Zero-point energy of ³²S³⁵Cl⁻ from local energies

The ¹Σ⁺ state of ³²S³⁵Cl⁻, not rotating, is modelled in cm⁻¹ on the whole line by

H = −2.271 d²/dx² + V, V = 21990y² − 700y³ + 1200y⁴, y = 1 − e⁻ˣ < 1.

Here x = 1.5(r − 2.127) for a bond length r in Å, and the reduced mass 16.702 u gives the kinetic coefficient K = 2.271. V was fitted to CCSD(T)/def2-TZVPPD energies from 1.90 to 2.52 Å (rms error 1 cm⁻¹ about its unrounded minimum) and made to keep a single well outside that range; the rounded numbers define H.

Enclose the lowest eigenvalue E₀, and test the spectroscopic formulas for ³²S³⁵Cl⁻ against it. All claims are about this model, not about experiment.

Bounds, including any figure marked "at least", are rounded outwards (lower ones down, upper ones up). Slacks and percentages come from the printed numbers.

Expanding, V = 21990(x² − 1.032x³ + 0.6857x⁴ + …). Perturbation theory then gives levels Y₀₀ + ωₑ(v + ½) − ωₑxₑ(v + ½)², with ωₑ = 2√(2.271·21990) = 446.942010, ωₑxₑ = 2.197859 and Dunham's constant Y₀₀ = 0.055006.

A Morse curve D(y − η)² has levels (2v + 1)√(KD)(1 − η) − K(v + ½)². With D = 21896 and η = 6×10⁻⁵, V minus that curve is about −7.883×10⁻⁵ + 2.628y + 94y² − 700y³ + 1200y⁴, which is at least −0.017 (lowest at y = −0.012). So

E₀ ≥ √(2.271·21896)·0.99994 − 2.271/4 − 0.017 ≥ 222.39.

For A = d/dx + W(y), H = K A†A + U with U = V − KW² + K(1 − y)dW/dy, so E₀ ≥ min U. A linear W repeats the Morse comparison. A term wy² in W would cancel the −700y³ at w ≈ −1.57, and keeps U bounded below for |w| < √(1200/2.271) = 23.0. Take

W = −0.5159 + 98.44y − 1.57y²,
U ≈ 222.9528 − 0.02182y − 13.52y² + 1.97y³ + 1194y⁴.

U has minima 222.9153 at y = −0.075 and 222.9137 at y = 0.075, so E₀ ≥ 222.913. That removes 89% of the Morse bound's slack. It is still 0.063 under the best upper bound below, 222.9760993. In an uncertified grid solution the discarded K⟨A†A⟩ accounts for 4.3×10⁻⁵ cm⁻¹, and the rest is the mean of U above the bound.

From above, take φ = exp(−97.98x − 98.5e⁻ˣ). Integrating by parts, 197⟨yⁿ⁺¹⟩ = (1.04 − n)⟨yⁿ⟩ + n⟨yⁿ⁻¹⟩, so ⟨y⟩ = 0.005279, ⟨y²⟩ = 0.00507721405, ⟨y³⟩ = 2.8854×10⁻⁵ and ⟨y⁴⟩ = 7.7031×10⁻⁵. The kinetic energy is 2.271·97.98/2, and

E₀ ≤ ⟨H⟩ ≈ 111.256290 + 111.647937 − 0.020198 + 0.092437, at most 222.97647.

The local energy Hφ/φ ≈ 223.079 + 8.948y − 43.81y² − 700y³ + 1200y⁴ has variance σ² = 0.48166. Also V ≥ 21900(y − 0.0001)² − 1, which puts E₁ above 662.8. Temple's inequality, E₀ ≥ ⟨H⟩ − σ²/(E₁ − ⟨H⟩), then lowers ⟨H⟩ by 0.48166/(662.8 − 222.97647) ≈ 0.001095, to E₀ ≥ 222.97537.

Now multiply φ by a polynomial F(y). Any positive ψ gives Barta's bound E₀ ≥ min Hψ/ψ, which is the factorization with W = −ψ′/ψ; a linear program chooses F for it. Temple's bound uses the F of lowest energy (Ritz's). Each slack is the distance below 222.9760993, relative to the anharmonic shift |E₀ − ωₑ/2| = 0.495.

degree ≤ | Barta | slack | Temple | slack | Ritz (upper) | time
0 | 203.48 | 3940% | 222.97537 | 0.15% | 222.97647 | 200 ms
2 | 222.05 | 187% | 222.97537 | 0.15% | 222.97643 | 400 ms
4 | 222.933 | 8.7% | 222.9760990 | 6.1×10⁻⁵% | 222.9760994 | 500 ms
6 | 222.97583 | 0.054% | 222.9760992 | 2.0×10⁻⁵% | 222.9760993 | 700 ms
8 | 222.976086 | 0.0027% | 222.9760992 | 2.0×10⁻⁵% | 222.9760993 | 1.1 s

Barta's certificate for degree ≤ 4 is F = 1 − 0.0041y + 0.028y² + 0.542y³ + 0.203y⁴. Its local energy dips to 2034 at y = −1.808, 222.9336 at y = −0.070 and 222.9334 at y = 0.068, while φ has an rms width of 0.071 in y. Sturm's theorem shows that neither F nor (H − 222.933)(Fφ)/φ has a root with y ≤ 1.

Barta's bound passes Temple's for φ alone at degree 6. For ³²S³⁵Cl⁻ the best enclosure is 222.9760992 ≤ E₀ ≤ 222.9760993 cm⁻¹. Hence ωₑ/2 = 223.471 is too high by at least 0.49, ωₑ/2 − ωₑxₑ/4 = 222.9215 is too low by at least 0.054 and ωₑ/2 − ωₑxₑ/4 + Y₀₀ = 222.976546 is too high by at least 0.00044.

Gaps and ratios use the printed bounds unless stated. Intermediate decimals and uncertified values are each rounded from full precision, but the tested formulas use the printed constants. The final lower bound is the table's at degree 6, and the worked certificates are lower rungs.